How small can Pa³⁹⁺ be?

Pa³⁹⁺ (tellurium-like protactinium) has 52 electrons and a fixed nucleus, with H = Σᵢ(−½∇ᵢ² − 91/rᵢ) + W (continuum, nonrelativistic, atomic units), where W sums 1/rᵢⱼ over 1326 pairs. What do bounds on energies prove about ⟨Σrᵢ⟩, ⟨Σrᵢ²⟩ and ⟨Σ1/rᵢ²⟩ in an exact ground state, of energy E?

Bounds are rounded outwards (lower ones down, upper ones up), as are the two percentages that pin ⟨Σ1/rᵢ²⟩. The gap and percentages come from the printed numbers.

The Hartree–Fock determinant [Kr] 4d¹⁰ 4f⁶ ⁷F gives E ≤ −24149. So for an observable A and any number t, a lower bound L on H + tA gives, in the ground state, t⟨A⟩ ≥ L − E ≥ L + 24149. Smearing the 52 electrons to Gaussians of width s lowers their repulsion, and their difference from a screening charge (charges q shaped like exp(−r²/a²)) has a positive Coulomb energy. Dropping that square gives Onsager's inequality W ≥ Σᵢu(rᵢ) − D, with u(r) = maxₛ[Σq erf(r/√(a² + s²))/r − 1/(√(2π)s)] and D = ΣΣqq′/√(π(a² + a′²)). That leaves independent electrons, whose lowest levels we add up. At t = 0, (q, a) = (1.7, 0.016), (5.4, 0.044), (16.1, 0.11), (28.8, 0.29) gives D ≤ 6220.08 (the unrounded sum of self-energies near 72.1, 264, 940, 1141 and cross terms near 221, 278, 190, 828, 598, 1687). At a few radii, with one term for each Gaussian and the smeared electron's self-energy last, adding the terms as rounded:

r | best s | u(r) | screened charge 91 − ru
0.01 | 0.011 | 91 + 132 + 164 + 112 − 36 = 463 | 86.4
0.02 | 0.014 | 69 + 124 + 162 + 112 − 28 = 439 | 82.2
0.05 | 0.023 | 33.6 + 91.3 + 151.6 + 110.6 − 17.3 = 369.8 | 72.5
0.1 | 0.036 | 17.0 + 53.3 + 125.3 + 107.0 − 11.1 = 291.5 | 61.9
0.2 | 0.064 | 8.5 + 27.0 + 78.4 + 94.9 − 6.2 = 202.6 | 50.5
0.5 | 0.16 | 3.40 + 10.80 + 32.19 + 55.71 − 2.49 = 99.61 | 41.2
1 | 0.41 | 1.70 + 5.40 + 16.09 + 28.66 − 0.97 = 50.88 | 40.1

Lower bounds on the filled levels of −½∇² − 91/r + u are 1s² −3694.13, 2s² −691.41, 2p⁶ −672.30, 3s² −216.94, 3p⁶ −207.41, 3d¹⁰ −189.26, 4s² −91.50, 4p⁶ −87.04, 4d¹⁰ −78.72, 4f⁶ −67.69, so E ≥ −18274.40 − 6220.08 ≥ −24495. That gap, 346 or 1.4% of the upper bound's size, gets divided by t, so t can't be small, while a large t distorts the atom.

The virial theorem puts the kinetic energy at T ≤ 24495. Hardy's inequality gives ⟨Σ1/rᵢ²⟩ ≤ 8T ≤ 195960. Filling oscillator shells, 2 × 1.5 + 6 × 2.5 + 12 × 3.5 + 20 × 4.5 + 12 × 5.5 = 216, gives ⟨Σrᵢ²⟩ ≥ 216²/2T ≥ 0.95. Filling hydrogenic ones gives ⟨Σ1/rᵢ⟩ ≤ 2√((2/2 + 8/8 + 18/18 + 24/32)T) ≤ 607, so ⟨Σrᵢ⟩ ≥ 52²/607 ≥ 4.4. Adding tA to the one-electron potential, and refitting the screening, gives, around the best t:

A | t | L | ⟨A⟩
Σ1/rᵢ² | −0.015 | −25200 | ≤ 70067
Σ1/rᵢ² | −0.03 | −26014 | ≤ 62167
Σ1/rᵢ² | −0.07 | −29085 | ≤ 70515
Σ1/rᵢ² | 0.02 | −23683 | ≥ 23300
Σ1/rᵢ² | 0.05 | −22663 | ≥ 29720
Σ1/rᵢ² | 0.1 | −21318 | ≥ 28310
Σrᵢ | 200 | −22424 | ≥ 8.6
Σrᵢ | 500 | −19665 | ≥ 8.9
Σrᵢ | 1000 | −15653 | ≥ 8.4
Σrᵢ² | 300 | −23614 | ≥ 1.78
Σrᵢ² | 700 | −22669 | ≥ 2.11
Σrᵢ² | 1500 | −21196 | ≥ 1.96

With the term 700r², (q, a) = (1.4, 0.015), (5.3, 0.041), (11.8, 0.096), (33.2, 0.21) gives D ≤ 7149.22 and, per electron, the lower bounds 1s² −3661.56, 2s² −658.74, 2p⁶ −639.63, 3s² −175.27, 3p⁶ −166.97, 3d¹⁰ −151.79, 4s² −11.41, 4p⁶ −8.99, 4d¹⁰ −5.91, 4f⁶ −5.82, so H + tA ≥ −15519.42 − 7149.22 ≥ −22669. Hence ⟨Σrᵢ²⟩ ≥ (−22669 + 24149)/700 ≥ 2.11.

With the term 500r, (q, a) = (1.4, 0.015), (5.4, 0.04), (15.2, 0.11), (29.8, 0.2) gives D ≤ 7523.73 and, per electron, the lower bounds 1s² −3641.01, 2s² −617.37, 2p⁶ −602.45, 3s² −107.61, 3p⁶ −101.50, 3d¹⁰ −91.11, 4s² 69.79, 4p⁶ 71.35, 4f¹⁴ 72.35, 4d² 72.94, so H + tA ≥ −12140.32 − 7523.73 ≥ −19665. Hence ⟨Σrᵢ⟩ ≥ (−19665 + 24149)/500 ≥ 8.9.

The term −0.03/r² lowers the effective l of s states to √(¼ − 0.06) − ½ = −0.064. Then (q, a) = (1.6, 0.014), (5.9, 0.043), (15.3, 0.11), (29, 0.28) gives D ≤ 6322.78 and, per electron, the lower bounds 1s² −4265.61, 2s² −750.53, 2p⁶ −686.97, 3s² −230.07, 3p⁶ −210.22, 3d¹⁰ −190.13, 4s² −95.50, 4p⁶ −87.91, 4d¹⁰ −78.97, 4f⁶ −67.61, so H + tA ≥ −19690.68 − 6322.78 ≥ −26014. Hence ⟨Σ1/rᵢ²⟩ ≤ (−26014 + 24149)/(−0.03) ≤ 62167.

For comparison, per electron in the determinant's (not canonical) orbitals:

subshell | ⟨1/r²⟩ | ⟨r⟩ | ⟨r²⟩
1s | 16394 | 0.0166 | 0.000369
2s | 1858 | 0.0695 | 0.00566
2p | 621 | 0.0586 | 0.00416
3s | 440 | 0.172 | 0.0337
3p | 147 | 0.163 | 0.0308
3d | 86.1 | 0.142 | 0.0233
4s | 132 | 0.352 | 0.139
4p | 44.1 | 0.350 | 0.138
4d | 25.1 | 0.341 | 0.133
4f | 16.0 | 0.314 | 0.113
sum over all 52 | 43729 | 11.4 | 3.64

So ⟨Σ1/rᵢ²⟩, of which 1s supplies 75%, is pinned between 67% and 143% of the determinant's value. The bound on ⟨Σrᵢ⟩ reaches 78% (from T alone, 39%), and that on ⟨Σrᵢ²⟩, of which 4d supplies 37%, reaches 58% (from T alone, 26%). Neither gets an upper bound, since for t < 0 the energy is unbounded below.